Testing second-order perturbation theory for a quadratic-plus-quartic potential in three dimensions

(a) A particle in three dimensions has H = −∇² + V with V = r⁴/20 − r² (ħ²/2m = 1). E₀ is its lowest energy. Let C be the energy through second order in P = r⁴/20 − 2r². First order is too high and the second-order term is negative, which suggests E₀ ≥ C. Prove or refute this.
(b) As in (a), with V = r⁴/10 − r² and P = r⁴/10 − 2r².
(c) As in (a), with V = r⁴/5 − r² and P = r⁴/5 − 2r².

Bounds are rounded outwards (lower ones down, upper ones up), and in the proof C is rounded towards E₀. Gaps and percentages come from the rounded numbers as printed.

(a) The ground state has no node, so work among radial states. Here ∇²ψ = ψ″ + 2ψ′/r, with weight r².

Without P the state is φ = e^(−r²/2), at energy 3. Averaging over the normalized φ², ⟨rⁿ⁺²⟩/⟨rⁿ⟩ = (n + 3)/2, so ⟨r²⟩ = 3/2, ⟨r⁴⟩ = 15/4, ⟨r⁶⟩ = 105/8 and ⟨r⁸⟩ = 945/16. Then the first order is ⟨r⁴/20 − 2r²⟩ = 3/16 − 3 = −45/16. The correction gφ solves −∇²g + 2rg′ = −r⁴/20 + 2r² − 45/16, and matching powers gives g = 15r²/32 − r⁴/160. The second order is
  ⟨g(P + 45/16)⟩ = ⟨−r⁸/3200 + 23r⁶/640 − 489r⁴/512 + 675r²/512⟩ = −189/10240 + 483/1024 − 7335/2048 + 2025/1024 = −1473/1280
so C = 3 − 45/16 − 1473/1280 = −1233/1280 > −0.964.

Take ψ = φ = r^(14/3) e^(−r²/3), so that ψ′/φ = 14/(3r) − 2r/3. Averaging over the normalized φ², ⟨rⁿ⁺²⟩/⟨rⁿ⟩ = (3n + 37)/4, so ⟨1/r²⟩ = 4/31, ⟨r²⟩ = 37/4 and ⟨r⁴⟩ = 1591/16. Then
  kinetic = ⟨4r²/9 − 56/9 + 196/(9r²)⟩ = 37/9 − 56/9 + 784/279 = 65/93
  potential = ⟨r⁴/20 − r²⟩ = 1591/320 − 37/4 = −1369/320
and E₀ ≤ 65/93 − 1369/320 < −3.579. That is less than C, so the claim is false.

A valid lower bound. For real W(r), integrating ‖ψ′ + Wψ‖² by parts gives H = A†A + U, with A = d/dr + W and U = V + div W − W², where div W = W′ + 2W/r (it is enough to treat ψ that vanish near r = 0). As A†A ≥ 0, E₀ ≥ inf U, and a number lies under U if the difference can be written with no negative term. With W = br² + ar, U = (1/20 − b²)r⁴ − 2abr³ − (a² + 1)r² + 4br + 3a, and inf U is largest near a = −0.551 and b = 0.224. For W = r²/5 − r/2,
  div W = 4r/5 − 3/2 and W² = r⁴/25 − r³/5 + r²/4
  U = r⁴/100 + r³/5 − 5r²/4 + 4r/5 − 3/2
  U + 21/5 = r⁴/100 + r³/5 − 5r²/4 + 4r/5 + 27/10 = r(r − 3)²(r/100 + 13/50) + (11/50)(r − 7/2)² + 1/200 ≥ 0
so E₀ ≥ −21/5 = −4.2.

So −4.200 ≤ E₀ ≤ −3.579, a gap of 46% of the zero-point energy (1.36). Numerically (uncertified) E₀ ≈ −3.6399. On the same scale the lower bound misses it by 41%, and the upper by 4.5%. C ≈ −0.9633 lies above the numerical E₀ by 197% of that scale.

(b) Without P the state is φ = e^(−r²/2), at energy 3. Averaging over the normalized φ², ⟨rⁿ⁺²⟩/⟨rⁿ⟩ = (n + 3)/2, so ⟨r²⟩ = 3/2, ⟨r⁴⟩ = 15/4, ⟨r⁶⟩ = 105/8 and ⟨r⁸⟩ = 945/16. Then the first order is ⟨r⁴/10 − 2r²⟩ = 3/8 − 3 = −21/8. The correction gφ solves −∇²g + 2rg′ = −r⁴/10 + 2r² − 21/8, and matching powers gives g = 7r²/16 − r⁴/80. The second order is
  ⟨g(P + 21/8)⟩ = ⟨−r⁸/800 + 11r⁶/160 − 581r⁴/640 + 147r²/128⟩ = −189/2560 + 231/256 − 1743/512 + 441/256 = −273/320
so C = 3 − 21/8 − 273/320 = −153/320 > −0.48.

The state ψ = e^(−ar²/2) has ⟨rⁿ⁺²⟩/⟨rⁿ⟩ = (n + 3)/(2a), and kinetic energy 3a/2. So ⟨H⟩ = 3a/2 + 3/(8a²) − 3/(2a), which has a minimum near a = 0.424, and a = 1/2 gives E₀ ≤ 3/4 + 3/2 − 3 = −3/4 = −0.75. That is less than C, so the claim is false.

A valid lower bound. With W = br² + ar, U = (1/10 − b²)r⁴ − 2abr³ − (a² + 1)r² + 4br + 3a, and inf U is largest near a = −0.418 and b = 0.316. For W = 3r²/10 − 3r/8,
  div W = 6r/5 − 9/8 and W² = 9r⁴/100 − 9r³/40 + 9r²/64
  U = r⁴/100 + 9r³/40 − 73r²/64 + 6r/5 − 9/8
  U + 17/12 = r⁴/100 + 9r³/40 − 73r²/64 + 6r/5 + 7/24 = r(r − 7/3)²(r/100 + 163/600) + (349/4800)(r − 2)² + 127r/10800 + 1/1200 ≥ 0
so E₀ ≥ −17/12 > −1.42.

So −1.42 ≤ E₀ ≤ −0.75, a gap of 50% of the zero-point energy (1.35). Numerically (uncertified) E₀ ≈ −1.153. On the same scale the lower bound misses it by 20%, and the upper by 30%. C ≈ −0.478 lies above the numerical E₀ by 50% of that scale.

(c) Without P the state is φ = e^(−r²/2), at energy 3. Averaging over the normalized φ², ⟨rⁿ⁺²⟩/⟨rⁿ⟩ = (n + 3)/2, so ⟨r²⟩ = 3/2, ⟨r⁴⟩ = 15/4, ⟨r⁶⟩ = 105/8 and ⟨r⁸⟩ = 945/16. Then the first order is ⟨r⁴/5 − 2r²⟩ = 3/4 − 3 = −9/4. The correction gφ solves −∇²g + 2rg′ = −r⁴/5 + 2r² − 9/4, and matching powers gives g = 3r²/8 − r⁴/40. The second order is
  ⟨g(P + 9/4)⟩ = ⟨−r⁸/200 + r⁶/8 − 129r⁴/160 + 27r²/32⟩ = −189/640 + 105/64 − 387/128 + 81/64 = −33/80
so C = 3 − 9/4 − 33/80 = 27/80 > 0.337.

Take ψ = (1 + r²/2)φ with φ = e^(−r²/2), so that ψ′/φ = −r³/2. Averaging over the normalized φ², ⟨rⁿ⁺²⟩/⟨rⁿ⟩ = (n + 3)/2, so ⟨r²⟩ = 3/2, ⟨r⁴⟩ = 15/4, ⟨r⁶⟩ = 105/8 and ⟨r⁸⟩ = 945/16. Then
  norm = ⟨r⁴/4 + r² + 1⟩ = 15/16 + 3/2 + 1 = 55/16
  kinetic = ⟨r⁶/4⟩ = 105/32
  potential = ⟨r⁸/20 − r⁶/20 − 4r⁴/5 − r²⟩ = 189/64 − 21/32 − 3 − 3/2 = −141/64
and E₀ ≤ (105/32 − 141/64)/(55/16) = 69/220 < 0.314. That is less than C, so the claim is false.

A valid lower bound. With W = ar², U = (1/5 − a²)r⁴ − r² + 4ar, and inf U is largest near a = 0.357. For W = r²/3,
  div W = 4r/3 and W² = r⁴/9
  U = 4r⁴/45 − r² + 4r/3
  U = r(r − 2)²(4r/45 + 119/360) + (1/40)r(r − 2/3)² ≥ 0
so E₀ ≥ 0.

So 0.000 ≤ E₀ ≤ 0.314, a gap of 20% of the zero-point energy (1.54). Numerically (uncertified) E₀ ≈ 0.2855. On the same scale the lower bound misses it by 19%, and the upper by 1.9%. C = 0.3375 lies above the numerical E₀ by 3.4% of that scale.